Casimir bounds for Ni₁₂Mn₂ as a hexagonal trapezohedron

Sites 1…12 are Ni²⁺ (s = 1); sites 13, 14 are Mn²⁺ (s = 5/2). H = Σ J Sᵢ·Sⱼ over 24 bonds (model values, cm⁻¹):
J = 8 on 1–2, 1–12, 2–3, 3–4, 4–5, 5–6, 6–7, 7–8, 8–9, 9–10, 10–11, 11–12
J = 4 on 1–13, 2–14, 3–13, 4–14, 5–13, 6–14, 7–13, 8–14, 9–13, 10–14, 11–13, 12–14
Bound E₀, the lowest of its 1.9×10⁷ energies, by splitting H into solvable pieces.

Bounds, including those in the coupled state's steps, are rounded outwards (lower ones down, upper ones up). Gaps, the slack and its shares come from the printed numbers.

If H is a sum of pieces, E₀ is at least the sum of their lowest eigenvalues. S(A) sums the spins on the sites A, so S(A)² = Σ s(s+1) + 2Σ Sᵢ·Sⱼ. Two such spins of sizes a and b, coupled to c (written a ⊗ b → c), have S(A)·S(B) = [c(c+1) − a(a+1) − b(b+1)]/2. Images are under the 24 symmetries generated by (2 12)(3 11)(4 10)(5 9)(6 8) and (1 2 3 4 5 6 7 8 9 10 11 12)(13 14).

Minimizing each bond, E₀ ≥ −12×8×1×(1 + 1) − 12×4×1×(5/2 + 1) = −360. That would need S₁₃·S(1,3,5,7,9,11) = −6×3.5 = −21, below its minimum −17.5.

A star is a site with some of its neighbours. A linear program shares the couplings among stars:
  4 S₁·S(2,12,13) ≥ −4×1×(9/2 + 1) = −22 [12 images]
Pairs in several pieces get their full J: 2×4 = 8 on 1–2 (and pairs equivalent by symmetry). So E₀ ≥ −12×22 = −264. Bicliques such as S(1,3)·S(2,13) gain nothing.

Any state's mean energy bounds E₀ from above. A collinear state with 2, 4, 6, 8, 10, 12, 13 down satisfies every bond and gives −12×10 − 12×8 = −216. In a coupled state Sᵢ acts as gᵢS(A) (projection theorem), with g = 1 at first. Joining A to B adds the energy K times the product S(A)·S(B), where K = Σ J gᵢgⱼ over the bonds between them:
  Align S(1,11,14) to 9/2: g = 2/9 for s = 1 and 5/9 for s = 5/2.
  Align S(2,4,6,13) to 11/2: g = 2/11 for s = 1 and 5/11 for s = 5/2.
  Align S(3,5) to 2: g = 1/2.
  S(2,4,6,13) with S(3,5), 11/2 ⊗ 2 → 7/2: product (15.75 − 35.75 − 6)/2 = −13, K = 4×8×(2/11)×(1/2) + 2×4×(5/11)×(1/2) = 52/11, energy −676/11; g scales by (35.75 − 13)/15.75 = 13/9 and −4/9.
  S(1,11,14) with S₁₂, 9/2 ⊗ 1 → 7/2: product (15.75 − 24.75 − 2)/2 = −5.5, K = 2×8×(2/9) + 4×(5/9) = 52/9, energy −286/9; g scales by (24.75 − 5.5)/15.75 = 11/9 and −2/9.
  S(1,11,12,14) with S₉, 7/2 ⊗ 1 → 9/2: product (24.75 − 15.75 − 2)/2 = 3.5, K = 0, energy 0; g scales by (15.75 + 3.5)/24.75 = 7/9 and 2/9.
  S(1,9,11,12,14) with S₁₀, 9/2 ⊗ 1 → 7/2: product (15.75 − 24.75 − 2)/2 = −5.5, K = 8×(2/9) + 8×(154/729) + 4×(385/729) = 452/81, energy −2486/81; g scales by (24.75 − 5.5)/15.75 = 11/9 and −2/9.
  S(2…6,13) with S₈, 7/2 ⊗ 1 → 9/2: product (24.75 − 15.75 − 2)/2 = 3.5, K = 0, energy 0; g scales by (15.75 + 3.5)/24.75 = 7/9 and 2/9.
  S(1,9,10,11,12,14) with S₇, 7/2 ⊗ 1 → 9/2: product (24.75 − 15.75 − 2)/2 = 3.5, K = 0, energy 0; g scales by (15.75 + 3.5)/24.75 = 7/9 and 2/9.
  S(1,7,9,10,11,12,14) with S(2…6,8,13), 9/2 ⊗ 9/2 → 0: product (0 − 24.75 − 24.75)/2 = −24.75, K > 4.8445, energy < −119.90.
So E₀ ≤ −676/11 − 286/9 − 2486/81 − 119.90 < −243.82, with S = 0.

method | certified E₀ | relative gap to −254.89
24 bonds | ≥ −360.00 | 41%
+ 162 stars | ≥ −264.00 | 3.6%
+ 12 bicliques | ≥ −264.00 | 3.6%
+ mixtures of S(A)², S(B)², S(A)·S(B) on pairs, ≤ 6 connected sites, stars or bicliques (0.1 s) | ≥ −264.00 | 3.6%
SDP, ⟨O†O⟩ ≥ 0 for O linear in the spins (9 moments, <0.1 s) | ≥ −392.80 | 54%
SDP, O quadratic (231 moments, 0.3 s) | ≥ −255.50 | 0.24%
collinear | ≤ −216.00 | 15%
coupled | ≤ −243.82 | 4.3%
matrix-product state (80 multiplets kept, S = 0, 1 s) | ≤ −254.89 | 0

Uncertified ⟨Sᵢ·Sⱼ⟩, averaged over images, in the matrix-product state (coupled state in brackets): −1.27 (−1.17) on 1–2, −2.78 (−2.73) on 1–13. The last split's slack, −254.89 + 264 = 9.11, divides among its pieces by how far their means in that state (from unrounded correlations) exceed their minima:
piece | mean | minimum | share with images
4 S₁·S(2,12,13) | −21.24 | −22 | 100%